Casimir bounds for spins 3/2 and 2 on a polyhedron of 20 triangles and 2 quadrilaterals

Sites 1, 3, 6, 10, 12, 14 have spin s = 2; sites 2, 4, 5, 7, 8, 9, 11, 13 have spin s = 3/2. H = Σ J Sᵢ·Sⱼ over 34 bonds:
J = 2 on 1–2, 12–13
J = 1 on 1–3, 1–6, 2–3, 2–6, 3–7, 3–9, 4–5, 4–10, 4–11, 5–11, 5–14, 6–7, 6–8, 7–8, 7–9, 8–9, 10–11, 10–12, 10–13, 11–14, 12–14, 13–14
J = −1 on 1–7, 2–4, 2–5, 3–4, 5–6, 8–13, 8–14, 9–10, 9–13, 11–12
Bound E₀, the lowest of its 1.0×10⁹ energies, by splitting H into solvable pieces.

Bounds are rounded outwards (lower ones down, upper ones up). Gaps, the slack and its shares come from the printed numbers.

If H is a sum of pieces, E₀ is at least the sum of their lowest eigenvalues. S(A) sums the spins on the sites A, so S(A)² = Σ s(s+1) + 2Σ Sᵢ·Sⱼ. Two such spins of sizes a and b, coupled to c (written a ⊗ b → c), have S(A)·S(B) = [c(c+1) − a(a+1) − b(b+1)]/2. Images are under the 4 symmetries generated by (3 6)(4 5)(8 9)(10 14) and (1 12)(2 13)(3 14)(4 8)(5 9)(6 10)(7 11).

Minimizing each bond, E₀ ≥ −2×2×(3/2)×(2 + 1) − 4×2×(2 + 1) − 6×(3/2)×2 − 12×(3/2)×(2 + 1) − 4×(3/2)×(3/2) − 6×(3/2)×(3/2 + 1) = −145.5. That would need S₃·S(1,2,7,9) = −6 − 3×4.5 = −19.5, below its minimum −15.

A star is a site with some of its neighbours. A linear program shares the couplings among stars:
  0.5 S₇·S(3,6,8,9) ≥ −0.5×(3/2)×(7 + 1) = −6; likewise S₁₁·S(4,5,10,14)
  0.5 S₁·S(2,3,6) ≥ −0.5×2×(11/2 + 1) = −6.5; likewise S₁₂·S(10,13,14)
  S₂·S(1,3,6) ≥ −(3/2)×(6 + 1) = −10.5; likewise S₁₃·S(10,12,14)
  0.5 S₃·S(1,7,9) ≥ −0.5×2×(5 + 1) = −6; likewise S₆·S(1,7,8), S₁₀·S(4,11,12) and S₁₄·S(5,11,12)
  0.5 S₄·S(5,10,11) ≥ −0.5×(3/2)×(5 + 1) = −4.5; likewise S₅·S(4,11,14), S₈·S(6,7,9) and S₉·S(3,7,8)
  0.5 S₁·S₂ ≥ −0.5×(3/2)×(2 + 1) = −2.25; likewise S₁₂·S₁₃
  −S₁·S₇ ≥ −2×(3/2) = −3; likewise S₁₁·S₁₂
  −S₂·S₄ ≥ −(3/2)×(3/2) = −2.25; likewise S₂·S₅, S₈·S₁₃ and S₉·S₁₃
  −S₃·S₄ ≥ −2×(3/2) = −3; likewise S₅·S₆, S₈·S₁₄ and S₉·S₁₀
Pairs in several pieces get their full J: 1 + 2×0.5 = 2 on 1–2; 2×0.5 = 1 on 1–3, 3–7, 3–9, 4–5, 4–11 (and pairs equivalent by symmetry). So E₀ ≥ −2×6 − 2×6.5 − 2×10.5 − 4×6 − 4×4.5 − 2×2.25 − 2×3 − 4×2.25 − 4×3 = −119.5. No weights do better: ⟨Sᵢ·Sⱼ⟩ = −4.5 on 1–2; −4.25 on 1–3; 3 on 1–7, 3–4; −3 on 2–3; 2.25 on 2–4; −3.75 on 3–7; −4 on 3–9; −2.75 on 4–5; −2.25 on 4–11 (and images) obeys all such inequalities at this energy. But it makes S(1,2,3)² = 15.75 + 2×(−4.5 − 4.25 − 3) = −7.75, below its minimum 0.75.

Adding triangles:
  0.5 S(1,2,3)² ≥ 0.5×(1/2)×(3/2) = 0.375; likewise S(1,2,6)², S(10,12,13)² and S(12,13,14)²
  0.5 S(3,7,9)² ≥ 0; likewise S(4,10,11)², S(5,11,14)² and S(6,7,8)²
  −S₁·S₇ ≥ −2×(3/2) = −3; likewise S₁₁·S₁₂
  −S₂·S₄ ≥ −(3/2)×(3/2) = −2.25; likewise S₂·S₅, S₈·S₁₃ and S₉·S₁₃
  −S₃·S₄ ≥ −2×(3/2) = −3; likewise S₅·S₆, S₈·S₁₄ and S₉·S₁₀
  S₄·S₅ ≥ −(3/2)×(3/2 + 1) = −3.75; likewise S₈·S₉
Pairs in several pieces get their full J: 2×1 = 2 on 1–2 (and pairs equivalent by symmetry). Subtract the squares' s(s+1) terms, 6×6 + 6×3.75 = 58.5. So E₀ ≥ 4×0.375 − 2×3 − 4×2.25 − 4×3 − 2×3.75 − 58.5 = −91.5. Bicliques such as S(2,7)·S(1,3,6) gain nothing.

S(A)², S(B)² and S(A)·S(B) commute, so mixed pieces are solvable too, bonded or not:
  −(57/100) S(1,2)·S(7,8,9) + (49/200) S(1,2)² + (43/200) S(7,8,9)² is least at 7/2 ⊗ 9/2 → 8: −(57/100)×(63/4) + (49/200)×(63/4) + (43/200)×(99/4) = 81/400 [2 images]
  S₃·S(1,2,7,9) + (57/200) S(1,2,7,9)² is least at 2 ⊗ 7/2 → 3/2: (−9) + (57/200)×(63/4) = −3609/800 [4 images]
  −S₂·S(4,5) + (57/200) S(4,5)² is least at 3/2 ⊗ 2 → 7/2: −3 + (57/200)×6 = −129/100 [2 images]
  −(57/100) S₇·S(1,2) + (37/200) S(1,2)² is least at 3/2 ⊗ 3/2 → 3: −(57/100)×(9/4) + (37/200)×(15/4) = −471/800 [2 images]
  −S₁·S₇ ≥ −2×(3/2) = −3; likewise S₁₁·S₁₂
  −S₃·S₄ ≥ −2×(3/2) = −3; likewise S₅·S₆, S₈·S₁₄ and S₉·S₁₀
Pairs in several pieces get their full J: 2×57/100 + 49/100 + 37/100 = 2 on 1–2; 2×57/100 − 2×57/100 − 1 = −1 on 1–7; 57/100 − 57/100 = 0 on 1–8, 2–8; 2×57/100 − 2×57/100 = 0 on 2–7; 57/100 + 43/100 = 1 on 4–5, 4–11 (and pairs equivalent by symmetry). Subtract the squares' s(s+1) terms, 2×6 + (671/100)×(15/4) = 2973/80. So E₀ ≥ 2×81/400 − 4×3609/800 − 2×129/100 − 2×471/800 − 2×3 − 4×3 − 2973/80 = −1914/25.

Any state's mean energy bounds E₀ from above. A collinear state with 2…6, 11, 12 down frustrates 2–3, 2–6, 4–5, 4–11, 5–11, 7–8, 7–9, 8–9, 10–13, 13–14 and gives −2×6 − 4×4 − 14×3 − 4×2.25 + 6×2.25 + 4×3 = −53.5. In a coupled state Sᵢ acts as gᵢS(A) (projection theorem), with g = 1 at first. Joining A to B adds the energy K times the product S(A)·S(B), where K = Σ J gᵢgⱼ over the bonds between them:
  Align S(1,7) to 7/2: g = 3/7 for s = 3/2 and 4/7 for s = 2, inner bonds −1×3 = −3.
  Align S(5,6) to 7/2: g = 3/7 for s = 3/2 and 4/7 for s = 2, inner bonds −1×3 = −3.
  Align S(8,14) to 7/2: g = 3/7 for s = 3/2 and 4/7 for s = 2, inner bonds −1×3 = −3.
  Align S(9,10) to 7/2: g = 3/7 for s = 3/2 and 4/7 for s = 2, inner bonds −1×3 = −3.
  Align S(11,12) to 7/2: g = 3/7 for s = 3/2 and 4/7 for s = 2, inner bonds −1×3 = −3.
  S₄ with S(9,10), 3/2 ⊗ 7/2 → 2: product (6 − 3.75 − 15.75)/2 = −6.75, K = 1×(4/7) = 4/7, energy −27/7; g scales by (3.75 − 6.75)/6 = −1/2 and 3/2.
  S(1,7) with S₂, 7/2 ⊗ 3/2 → 2: product (6 − 15.75 − 3.75)/2 = −6.75, K = 2×(4/7) = 8/7, energy −54/7; g scales by (15.75 − 6.75)/6 = 3/2 and −1/2.
  S(1,2,7) with S(8,14), 2 ⊗ 7/2 → 11/2: product (35.75 − 6 − 15.75)/2 = 7, K = 1×(3/7)×(9/14) = 27/98, energy 27/14; g scales by (6 + 7)/35.75 = 4/11 and 7/11.
  S(11,12) with S₁₃, 7/2 ⊗ 3/2 → 2: product (6 − 15.75 − 3.75)/2 = −6.75, K = 2×(4/7) = 8/7, energy −54/7; g scales by (15.75 − 6.75)/6 = 3/2 and −1/2.
  S(1,2,7,8,14) with S(5,6), 11/2 ⊗ 7/2 → 2: product (6 − 35.75 − 15.75)/2 = −22.75, K = 1×(24/77)×(4/7) − 1×(−2/11)×(3/7) + 1×(−2/11)×(4/7) + 1×(18/77)×(4/7) + 1×(3/11)×(4/7) + 1×(4/11)×(3/7) = 46/77, energy −299/22; g scales by (35.75 − 22.75)/6 = 13/6 and −7/6.
  S(1,2,5,6,7,8,14) with S(4,9,10), 2 ⊗ 2 → 4: product (20 − 6 − 6)/2 = 4, K = −1×(−1/2)×(−13/33) + 1×(−1/2)×(−1/2) + 1×(39/77)×(9/14) + 1×(13/22)×(9/14) = 223/294, energy 446/147; g scales by 1/2 and 1/2.
  S(1,2,4…10,14) with S₃, 4 ⊗ 2 → 2: product (6 − 20 − 6)/2 = −10, K = 1×(26/77) + 1×(−13/66) − 1×(−1/4) + 1×(39/154) + 1×(9/28) = 223/231, energy −2230/231; g scales by (20 − 10)/6 = 5/3 and −2/3.
  S(1…10,14) with S(11,12,13), 2 ⊗ 2 → 0: product (0 − 6 − 6)/2 = −6, K = 85/63, energy −170/21.
So E₀ ≤ −5×3 − 27/7 − 2×54/7 + 27/14 − 299/22 + 446/147 − 2230/231 − 170/21 < −60.662, with S = 0.

method | certified E₀ | relative gap to −65.280
34 bonds | ≥ −145.500 | 123%
+ 334 stars | ≥ −119.500 | 83%
+ 20 triangles | ≥ −91.500 | 40%
+ 34 bicliques | ≥ −91.500 | 40%
16 pieces as above | ≥ −76.560 | 17%
best mixed pieces found on pairs, ≤ 6 connected sites, stars or bicliques (1 s) | ≥ −74.787 | 15%
SDP, ⟨O†O⟩ ≥ 0 for O linear in the spins (31 moments, <0.1 s) | ≥ −88.871 | 36%
SDP, O quadratic (1169 moments, 2 s) | ≥ −67.573 | 3.5%
collinear | ≤ −53.500 | 18%
coupled | ≤ −60.662 | 7.1%
matrix-product state (80 multiplets kept, S = 0, 4 s) | ≤ −65.280 | 0

Uncertified ⟨Sᵢ·Sⱼ⟩, averaged over images, in the matrix-product state (coupled state in brackets): −4.12 (−3.86) on 1–2, −3.23 (−3.62) on 1–3, 2.80 (3.00) on 1–7, 2.07 (2.11) on 2–3, 1.03 (1.41) on 2–4, 2.62 (2.88) on 3–4, −2.84 (−2.71) on 3–7, −3.36 (−3.54) on 3–9, −1.31 (1.26) on 4–5, 0.86 (1.61) on 4–11. The last split's slack, −65.28 + 76.56 = 11.28, divides among its pieces by how far their means in that state (from unrounded correlations) exceed their minima:
piece | mean | minimum | share with images
−0.57 S(1,2)·S(7,8,9) + 0.245 S(1,2)² + 0.215 S(7,8,9)² | 2.26 | 0.2025 | 36%
S₃·S(1,2,7,9) + 0.285 S(1,2,7,9)² | −3.79 | −3609/800 | 26%
−S₃·S₄ | −2.62 | −3 | 13%
−S₂·S(4,5) + 0.285 S(4,5)² | −0.66 | −1.29 | 11%
−0.57 S₇·S(1,2) + 0.185 S(1,2)² | −0.03 | −471/800 | 10%
−S₁·S₇ | −2.80 | −3 | 4%